Concavity in a coupling for the spin-1 XXZ model on a trigonal bipyramid

The bonds ⟨ij⟩ are 1–2, 1–3, 1–4, 1–5, 2–3, 2–4, 2–5, 3–4, 3–5. H = Σ J [Δ SᵢᶻSⱼᶻ − SᵢˣSⱼˣ − SᵢʸSⱼʸ], in the sector whose total Sᶻ is N below its maximum. Bound the lowest eigenvalue E(Δ) over the whole range given, and at its midpoint the ground-state mean O of dH/dΔ, which is Σ J SᵢᶻSⱼᶻ.
  (a) N = 5; J = 2; −1/2 ≤ Δ ≤ 3/2
  (b) N = 5; J = 2; −1 ≤ Δ ≤ 1
  (c) N = 5; J = 2; −3 ≤ Δ ≤ −1

Bounds are rounded outwards (lower ones down, upper ones up). Percentages come from the rounded numbers as printed.

(a) Label each site by its number m of steps down from Sᶻ = 1, and write each coefficient as ψ times the root of the product of the binomial coefficients C(2, m). No off-diagonal element is positive, so by Perron–Frobenius some ground state is nonnegative and has every symmetry. Up to the site permutations (1 2 3), (1 2) and (4 5), and flipping all spins, the amplitudes (with their weights) are ψ₁ on 22100 (12), ψ₂ on 22010 (24), ψ₃ on 21110 (96), ψ₄ on 21020 (24), ψ₅ on 21011 (48), ψ₆ on 11120 (16), ψ₇ on 11111 (32). The weight w counts the configurations that share an amplitude, times that product. H is symmetric for the squared norm Σ wψ², and ⟨H⟩ = Σ wψ(Hψ)/Σ wψ². On the amplitudes, H acts as
  (Hψ)₁ = (−4 − 6Δ)ψ₁ − 4ψ₂ − 16ψ₃
  (Hψ)₂ = −2ψ₁ − 4Δψ₂ − 8ψ₃ − 4ψ₄ − 8ψ₅
  (Hψ)₃ = −2ψ₁ − 2ψ₂ + (−4 − 2Δ)ψ₃ − 2ψ₄ − 4ψ₅ − 2ψ₆ − 4ψ₇
  (Hψ)₄ = −4ψ₂ − 8ψ₃ + (−4 − 2Δ)ψ₄ − 4ψ₆
  (Hψ)₅ = −4ψ₂ − 8ψ₃ + (−4 − 2Δ)ψ₅ − 4ψ₇
  (Hψ)₆ = −12ψ₃ − 6ψ₄
  (Hψ)₇ = −12ψ₃ − 6ψ₅

For any positive ψ, the lowest level is a weighted average of the entry-by-entry ratios Hψ/ψ, as the overlap of ψ with that nonnegative ground state shows. So the least ratio is a lower bound (Barta). Barta's bound at the two ends:
  at Δ = −1/2, ψ = (60, 56, 53, 53, 53, 50, 50) gives Hψ = (−1132, −1068, −1009, −1007, −1007, −954, −954) and E ≥ −19.08
  at Δ = 3/2, ψ = (55, 37, 28, 27, 27, 21, 21) gives Hψ = (−1311, −880, −668, −645, −645, −498, −498) and E ≥ −215/9 ≥ −23.89
A minimum of linear functions is concave, so in between E lies above the chord through these bounds: E ≥ −20.2825 − 2.405Δ.

The trial state (9, 7, 6, 6, 6, 5, 5) gives
  E ≤ [−17280 − 23184 − 70272 − 17280 − 34560 − 8640 − 17280 + (−5832 − 4704 − 6912 − 1728 − 3456)Δ]/(972 + 1176 + 3456 + 864 + 1728 + 400 + 800) = (−188496 − 22632Δ)/9396,
so −21.485 ≤ E(1/2) ≤ −21.26. The midpoint's ground state is a trial state at both ends, so E(midpoint ± s) ≤ E(midpoint) ± sO. Thus (−23.89 + 21.26) ≤ O ≤ (−21.26 + 19.08), or −2.630 ≤ O ≤ −2.180. Numerically (uncertified) E(1/2) ≈ −21.269 and O ≈ −2.386, so the range is 19% of |O|.

(b) Now
  (Hψ)₁ = (−4 − 6Δ)ψ₁ − 4ψ₂ − 16ψ₃
  (Hψ)₂ = −2ψ₁ − 4Δψ₂ − 8ψ₃ − 4ψ₄ − 8ψ₅
  (Hψ)₃ = −2ψ₁ − 2ψ₂ + (−4 − 2Δ)ψ₃ − 2ψ₄ − 4ψ₅ − 2ψ₆ − 4ψ₇
  (Hψ)₄ = −4ψ₂ − 8ψ₃ + (−4 − 2Δ)ψ₄ − 4ψ₆
  (Hψ)₅ = −4ψ₂ − 8ψ₃ + (−4 − 2Δ)ψ₅ − 4ψ₇
  (Hψ)₆ = −12ψ₃ − 6ψ₄
  (Hψ)₇ = −12ψ₃ − 6ψ₅

Barta's bound at the two ends:
  at Δ = −1, ψ = (1, 1, 1, 1, 1, 1, 1) gives Hψ = (−18, −18, −18, −18, −18, −18, −18) and E ≥ −18
  at Δ = 1, ψ = (57, 42, 34, 33, 33, 27, 27) gives Hψ = (−1282, −950, −762, −746, −746, −606, −606) and E ≥ −475/21 ≥ −22.62
The chord gives E ≥ −20.31 − 2.31Δ.

The trial state (13, 11, 10, 10, 10, 9, 9) gives
  E ≤ [−39936 − 59664 − 193920 − 48000 − 96000 − 25920 − 51840 + (−12168 − 11616 − 19200 − 4800 − 9600)Δ]/(2028 + 2904 + 9600 + 2400 + 4800 + 1296 + 2592) = (−515280 − 57384Δ)/25620,
so −20.310 ≤ E(0) ≤ −20.11. The ends then give (−22.62 + 20.11) ≤ O ≤ (−20.11 + 18), or −2.510 ≤ O ≤ −2.110. Numerically E(0) ≈ −20.114 and O ≈ −2.238, so the range is 18% of |O|.

(c) Now
  (Hψ)₁ = (−4 − 6Δ)ψ₁ − 4ψ₂ − 16ψ₃
  (Hψ)₂ = −2ψ₁ − 4Δψ₂ − 8ψ₃ − 4ψ₄ − 8ψ₅
  (Hψ)₃ = −2ψ₁ − 2ψ₂ + (−4 − 2Δ)ψ₃ − 2ψ₄ − 4ψ₅ − 2ψ₆ − 4ψ₇
  (Hψ)₄ = −4ψ₂ − 8ψ₃ + (−4 − 2Δ)ψ₄ − 4ψ₆
  (Hψ)₅ = −4ψ₂ − 8ψ₃ + (−4 − 2Δ)ψ₅ − 4ψ₇
  (Hψ)₆ = −12ψ₃ − 6ψ₄
  (Hψ)₇ = −12ψ₃ − 6ψ₅

Barta's bound at the two ends:
  at Δ = −3, ψ = (25, 30, 37, 37, 37, 46, 46) gives Hψ = (−362, −430, −534, −526, −526, −666, −666) and E ≥ −14.48
  at Δ = −1, ψ = (1, 1, 1, 1, 1, 1, 1) gives Hψ = (−18, −18, −18, −18, −18, −18, −18) and E ≥ −18
The chord gives E ≥ −19.76 − 1.76Δ.

The trial state (8, 9, 10, 10, 10, 11, 11) gives
  E ≤ [−21888 − 46656 − 192000 − 48000 − 96000 − 31680 − 63360 + (−4608 − 7776 − 19200 − 4800 − 9600)Δ]/(768 + 1944 + 9600 + 2400 + 4800 + 1936 + 3872) = (−499584 − 45984Δ)/25320,
so −16.240 ≤ E(−2) ≤ −16.09. The ends then give (−18 + 16.09) ≤ O ≤ (−16.09 + 14.48), or −1.910 ≤ O ≤ −1.610. Numerically E(−2) ≈ −16.100 and O ≈ −1.805, so the range is 17% of |O|.